Quenched free energy of a disordered copolymer at an interface

A directed polymer runs through four layers, and at each step stays, with weight x, or moves to an adjacent one. The new monomer gains the weight u in the first two layers or v in the last two. Steps are independently of type A with (x, v) = (4, 4) or B with (x, v) = (2, 3), equally likely, and u = 1 throughout. Bound γ = lim ⟨ln Z⟩/N = −βf per step.

Bounds are rounded outwards (lower ones down, upper ones up), as are the least and greatest ratios below. Gaps come from the printed numbers.

The state is the layer. From the old state (row) to the new (column), the transfer matrices are A = [4 1 0 0; 1 4 4 0; 0 1 16 4; 0 0 4 16] and B = [2 1 0 0; 1 2 3 0; 0 1 6 3; 0 0 3 6].

By Jensen, averaging Z itself bounds γ from above: (1/2)A + (1/2)B = [6 2 0 0; 2 6 7 0; 0 2 22 7; 0 0 7 22]/2 has the characteristic polynomial 4λ⁴ − 112λ³ + 981λ² − 3118λ + 3018 and top eigenvalue 14.6545, so γ ≤ 2.6848. Multiplying each type's matrix by some c > 0 only adds ⟨ln c⟩ to γ, but can improve this annealed bound (Morita). Annealing shifts the types' frequencies to 0.686 and 0.314, and c = (3, 7) counters that. It gives [26 10 0 0; 10 26 33 0; 0 10 90 33; 0 0 33 90]/2, with eigenvalue 62.3658, and subtracting (1/2) ln 3 + (1/2) ln 7 leaves γ ≤ 2.6108. Such weights on runs of 2, 3 and 4 steps give 2.6102018, 2.6102018 and 2.6102018. From below, ln Z is convex in the entries' logarithms, so each entry may be replaced by its geometric mean: [2.8284 1 0 0; 1 2.8284 3.4641 0; 0 1 9.7980 3.4641; 0 0 3.4641 9.7980] has eigenvalue 13.4308, and γ ≥ 2.5975.

End the product of matrices with the column e = (1, 1, 4, 3), which doesn't change γ. A step M after the k steps W multiplies Z by a weighted mean of the ratios of WMe's components to We's, whatever came earlier. So the mean logarithms of the least and greatest ratio bound γ.
k = 0: Ae = (5, 21, 77, 64): 5 to 64/3; Be = (3, 15, 34, 30): 3 to 15. So (1/2) ln 5 + (1/2) ln 3 ≤ γ ≤ (1/2) ln(64/3) + (1/2) ln 15, or 1.354 ≤ γ ≤ 2.885.
k = 1: AAe = (41, 397, 1509, 1332): 41/5 to 333/16; ABe = (27, 199, 679, 616): 27/5 to 77/8; BAe = (31, 278, 675, 615): 31/3 to 41/2; BBe = (21, 135, 309, 282): 7 to 47/5. So (1/4) ln(41/5) + (1/4) ln(27/5) + (1/4) ln(31/3) + (1/4) ln 7 ≤ γ ≤ (1/4) ln(333/16) + (1/4) ln(77/8) + (1/4) ln(41/2) + (1/4) ln(47/5), or 2.017 ≤ γ ≤ 2.641.
k = 2: AAAe = (561, 7665, 29869, 27348): 561/41 to 20.532; AABe = (307, 3539, 13527, 12572): 307/41 to 9.439; ABAe = (402, 3843, 13538, 12540): 134/9 to 285/14; ABBe = (219, 1797, 6207, 5748): 73/9 to 9.332; BAAe = (479, 5362, 13447, 12519): 479/31 to 20.357; BABe = (253, 2462, 6121, 5733): 253/31 to 9.322; BBAe = (340, 2612, 6173, 5715): 340/21 to 1905/94; BBBe = (177, 1218, 2835, 2619): 59/7 to 873/94. The unrounded ratios give 2.397 ≤ γ ≤ 2.625.
k = 3: AAAAe = (9909, 150697, 594961, 557044): 17.663 to 20.369; AAABe = (4767, 68571, 270259, 255260): 8.497 to 9.334; AABAe = (5451, 69926, 270611, 254792): 17.755 to 20.267; AABBe = (2673, 32235, 124101, 116796): 8.706 to 9.291; ABAAe = (7278, 75715, 270590, 254092): 1213/67 to 20.263; ABABe = (3474, 34585, 123330, 116212): 579/67 to 9.268; ABBAe = (3972, 35480, 124240, 116132): 1324/73 to 20.204; ABBBe = (1926, 16389, 57054, 53244): 642/73 to 9.264; BAAAe = (8787, 105498, 268923, 253695): 18.344 to 20.265; BAABe = (4153, 47966, 122417, 116013): 8.670 to 9.267; BABAe = (4647, 48702, 122691, 115854): 18.367 to 20.209; BABBe = (2235, 22434, 56283, 53109): 8.833 to 843/91; BBAAe = (6320, 51544, 123601, 115455): 316/17 to 20.203; BBABe = (2968, 23540, 56387, 52761): 742/85 to 9.233; BBBAe = (3292, 24083, 56795, 52809): 18.598 to 20.164; BBBBe = (1572, 11118, 26085, 24219): 524/59 to 897/97. The unrounded ratios give 2.533 ≤ γ ≤ 2.618.

Gaps are relative to the plain annealed bound's excess over the last row's midpoint, 0.0746.
k | sequences | γ ≥ | γ ≤ | gap | time
3 | 16 | 2.533 | 2.618 | 114% | <0.01 s
4 | 32 | 2.579 | 2.614 | 47% | <0.01 s
5 | 64 | 2.596 | 2.612 | 21% | <0.01 s
6 | 128 | 2.6037 | 2.6111 | 9.9% | <0.01 s
7 | 256 | 2.6071 | 2.6107 | 4.8% | <0.01 s
8 | 512 | 2.6086 | 2.6105 | 2.5% | <0.01 s
10 | 2,048 | 2.60983 | 2.61026 | 0.58% | 0.01 s
12 | 8,192 | 2.61011 | 2.61022 | 0.15% | 0.06 s
14 | 32,768 | 2.610179 | 2.610206 | 0.036% | 0.3 s
16 | 131,072 | 2.6101962 | 2.6102026 | 0.0086% | 0.9 s
18 | 524,288 | 2.6102003 | 2.6102020 | 0.0023% | 3 s

The periodic chain AB = [9 6 3 0; 6 13 36 12; 1 18 111 72; 0 4 72 108] grows at 2.6093 per step, below γ. Long pure stretches, with eigenvalues 20.1264 and 9.2193, give 2.6117, above γ.